Cluster expansion of a lattice gas on the stuffed honeycomb lattice: how to share the energy among clusters

The infinite stuffed honeycomb lattice consists of the integer points (x, y), of type A where x − y is divisible by 3 and B elsewhere, with metric R² = x² + xy + y². Each site has an occupation n = 0 or 1, and H = Σ V nᵢnⱼ + Σ W nᵢnⱼnₖ − Σ μ nᵢ, counting each pair once, with couplings labelled by symmetry class. W acts on every image of the equilateral triangle (0,0), (1,0), (0,1) (2 per site).

class | R² | example | pairs per site
1 | 1 | (0,0) to (1,0), A–B | 2
1′ | 1 | (1,0) to (0,1), B–B | 1
2′ | 3 | (0,0) to (1,1), A–A | 1

Bound the ground-state energy per site, E₀, for (V₁, V₁′, V₂′, W, μ) = (5, 5, 3, −1, 27), (3, 1, 1, −1, 5) and (3, 3, 1, −1, 7).

With spatial averages θ = ⟨n⟩, P = ⟨nᵢnⱼ⟩ and T = ⟨nᵢnⱼnₖ⟩, the energy per site is E = 2V₁P₁ + V₁′P₁′ + V₂′P₂′ + 2WT − (1/3)μθ_A − (2/3)μθ_B. If a cluster's energy ε averages to E over its symmetry images, then E₀ ≥ min ε. Equal shares divide each coefficient by the number of such terms in the cluster. Optimized shares, from a linear program, move weight between terms that are congruent under the lattice's symmetries. Consistent marginals also allow differences of congruent products that are not in H, which average to zero too. Every bound is checked exactly on all states. The clusters need not be nested, and a site's letter also stands for its value.

sites | cluster | terms in θ_A, θ_B, P₁, P₁′, P₂′, T | states up to symmetry
4 | a (0,0), b (1,0), c (0,1), d (1,1) | 2, 2, 4, 1, 1, 2 | 9
7 | a (1,−1), b (2,−1), c (0,0), d (1,0), e (2,0), f (0,1), g (1,1) | 3, 4, 9, 3, 3, 6 | 40
8 | a (1,−1), b (0,0), c (1,0), d (2,0), e (−1,1), f (0,1), g (1,1), k (0,2) | 2, 6, 8, 5, 1, 6 | 84
10 | a (1,−1), b (2,−1), c (0,0), d (1,0), e (2,0), f (−1,1), g (0,1), k (1,1), l (−1,2), m (0,2) | 4, 6, 14, 5, 5, 10 | 312
13 | a (2,−1), b (0,0), c (1,0), d (2,0), e (3,0), f (0,1), g (1,1), k (2,1), l (−1,2), m (0,2), o (1,2), p (2,2), r (0,3) | 7, 6, 18, 6, 12, 12 | 828

The 7-site cluster can be checked by hand. The table below lists its states up to symmetry, with their sums of the terms in θ_A, θ_B, P₁, P₁′, P₂′, T, and their energies.
For (5, 5, 3, −1, 27), equal shares for (θ_A, θ_B, P₁, P₁′, P₂′, T) are (−3, −9/2, 10/9, 5/3, 1, −1/3), which gives ε₁ ≥ −257/18. Adding (17/54)(a + e + f) − (17/18)d, which averages to 0, gives ε₁′ ≥ −40/3.
For (3, 1, 1, −1, 5), equal shares are (−5/9, −5/6, 2/3, 1/3, 1/3, −1/3), which gives ε₂ ≥ −5/2. Adding (1/18)(a + e + f) − (1/6)d, which averages to 0, gives ε₂′ ≥ −7/3.
For (3, 3, 1, −1, 7), equal shares are (−7/9, −7/6, 2/3, 1, 1/3, −1/3), which gives ε₃ ≥ −7/2. Adding (7/18)(a + e + f) − (7/6)d − (1/18)(ab + ac + be + cf + eg + fg) + (1/9)(bd + cd + dg), which averages to 0, gives ε₃′ ≥ −7/3.

abcdefg | sums of its terms | 18ε₁ | 27ε₁′ | 18ε₂ | 9ε₂′ | 18ε₃ | 18ε₃′
0000000 | 0, 0, 0, 0, 0, 0 | 0 | 0 | 0 | 0 | 0 | 0
0000001 | 1, 0, 0, 0, 0, 0 | −54 | −81 | −10 | −5 | −14 | −14
0000010 | 0, 1, 0, 0, 0, 0 | −81 | −113 | −15 | −7 | −21 | −14
0000011 | 1, 1, 1, 0, 0, 0 | −115 | −164 | −13 | −6 | −23 | −17
0000110 | 0, 2, 0, 0, 0, 0 | −162 | −226 | −30 | −14 | −42 | −28
0000111 | 1, 2, 2, 0, 0, 0 | −176 | −247 | −16 | −7 | −32 | −20
0001000 | 0, 1, 0, 0, 0, 0 | −81 | −147 | −15 | −9 | −21 | −42
0001001 | 1, 1, 1, 0, 0, 0 | −115 | −198 | −13 | −8 | −23 | −42
0001010 | 0, 2, 0, 1, 0, 0 | −132 | −215 | −24 | −13 | −24 | −38
0001011 | 1, 2, 2, 1, 0, 1 | −152 | −245 | −16 | −9 | −20 | −33
0001110 | 0, 3, 0, 2, 0, 0 | −183 | −283 | −33 | −17 | −27 | −34
0001111 | 1, 3, 3, 2, 0, 2 | −189 | −292 | −19 | −10 | −17 | −24
0010001 | 2, 0, 0, 0, 1, 0 | −90 | −135 | −14 | −7 | −22 | −22
0010011 | 2, 1, 2, 0, 1, 0 | −131 | −188 | −5 | −2 | −19 | −14
0010100 | 1, 1, 0, 0, 0, 0 | −135 | −194 | −25 | −12 | −35 | −28
0010101 | 2, 1, 1, 0, 1, 0 | −151 | −218 | −17 | −8 | −31 | −25
0010110 | 1, 2, 1, 0, 0, 0 | −196 | −277 | −28 | −13 | −44 | −31
0010111 | 2, 2, 3, 0, 1, 0 | −192 | −271 | −8 | −3 | −28 | −17
0011001 | 2, 1, 2, 0, 1, 0 | −131 | −222 | −5 | −4 | −19 | −36
0011011 | 2, 2, 4, 1, 1, 2 | −154 | −248 | −2 | −2 | −10 | −22
0011100 | 1, 2, 1, 1, 0, 0 | −166 | −266 | −22 | −12 | −26 | −38
0011101 | 2, 2, 3, 1, 1, 1 | −168 | −269 | −8 | −5 | −16 | −27
0011110 | 1, 3, 2, 2, 0, 1 | −203 | −313 | −25 | −13 | −23 | −29
0011111 | 2, 3, 5, 2, 1, 3 | −191 | −295 | −5 | −3 | −7 | −13
0110001 | 3, 0, 0, 0, 3, 0 | −108 | −162 | −12 | −6 | −24 | −24
0110011 | 3, 1, 2, 0, 3, 0 | −149 | −215 | −3 | −1 | −21 | −16
0110110 | 2, 2, 2, 0, 1, 0 | −212 | −301 | −20 | −9 | −40 | −28
0110111 | 3, 2, 4, 0, 3, 0 | −190 | −268 | 6 | 4 | −18 | −8
0111001 | 3, 1, 3, 0, 3, 0 | −129 | −219 | 9 | 3 | −9 | −24
0111011 | 3, 2, 5, 1, 3, 2 | −152 | −245 | 12 | 5 | 0 | −10
0111110 | 2, 3, 4, 2, 1, 2 | −205 | −316 | −11 | −6 | −13 | −18
0111111 | 3, 3, 7, 2, 3, 4 | −175 | −271 | 15 | 7 | 9 | 4
1000110 | 0, 3, 0, 0, 0, 0 | −243 | −339 | −45 | −21 | −63 | −42
1000111 | 1, 3, 2, 0, 0, 0 | −257 | −360 | −31 | −14 | −53 | −34
1001110 | 0, 4, 0, 3, 0, 0 | −234 | −351 | −42 | −21 | −30 | −30
1001111 | 1, 4, 3, 3, 0, 2 | −240 | −360 | −28 | −14 | −20 | −20
1010111 | 2, 3, 4, 0, 1, 0 | −253 | −354 | −11 | −4 | −37 | −20
1011111 | 2, 4, 6, 3, 1, 4 | −228 | −342 | −8 | −4 | −4 | −4
1110111 | 3, 3, 6, 0, 3, 0 | −231 | −321 | 15 | 9 | −15 | 0
1111111 | 3, 4, 9, 3, 3, 6 | −198 | −297 | 18 | 9 | 18 | 18

For (5, 5, 3, −1, 27), take vacancies only at (0,0), (2,2), with periods (3,0), (0,3) (9-site √3×√3 cell). Its moments (θ_A, θ_B, P₁, P₁′, P₂′, T) are (1/3, 1, 1/3, 1, 0, 1/3), so E₀ ≤ −40/3. The table gives a lowest state of each cluster under equal shares, and its lower bounds. Gaps, in brackets, are relative to the ordering energy (a uniformly random configuration’s energy minus this one’s), −37/4 + 40/3 = 49/12. Consistent marginals gain nothing over optimized shares on these clusters. An entry “same” repeats the bound to its left.

sites | lowest state | equal | optimized
4 | 0111 | −27/2 (4.1%) | same
7 | 1000111 | −257/18 (23%) | −40/3
8 | 10011111 | −169/12 (18%) | −27/2 (4.1%)
10 | 1100111011 | −1003/70 (24%) | −40/3
13 | 0111110101101 | −589/42 (17%) | −40/3

So E₀ = −40/3. On 7 sites equal shares pick 1000111, which, averaged over the cluster's symmetries, gives ⟨d⟩ = 0 but ⟨a⟩ = 1, although these are congruent.

For (3, 1, 1, −1, 5), take vacancies on type A and particles on type B. Its moments are (0, 1, 0, 1, 0, 0), so E₀ ≤ −7/3. Gaps, in brackets, are relative to the ordering energy, −3/4 + 7/3 = 19/12. Consistent marginals gain nothing over optimized shares on these clusters.

sites | lowest state | equal | optimized
4 | 0110 | −7/3 | same
7 | 1000110 | −5/2 (11%) | −7/3
8 | 10011101 | −107/45 (2.8%) | −7/3
10 | 1000111001 | −107/45 (2.8%) | −7/3
13 | 0011010101100 | −7/3 | same

So E₀ = −7/3.

For (3, 3, 1, −1, 7), take particles only where x − y ≡ 1 mod 3 (3-site cell). Its moments are (0, 1/2, 0, 0, 0, 0), so E₀ ≤ −7/3. Gaps, in brackets, are relative to the ordering energy, −5/4 + 7/3 = 13/12. Consistent marginals gain nothing over optimized shares on these clusters.

sites | lowest state | equal | optimized
4 | 0010 | −7/3 | same
7 | 1000110 | −7/2 (108%) | −7/3
8 | 10011001 | −28/9 (72%) | −7/3
10 | 1000110001 | −28/9 (72%) | −7/3
13 | 0001010000100 | −7/3 | same

So E₀ = −7/3.

The linear programs for the two largest clusters took 0.1 s on 10 sites and 0.3 s on 13 sites.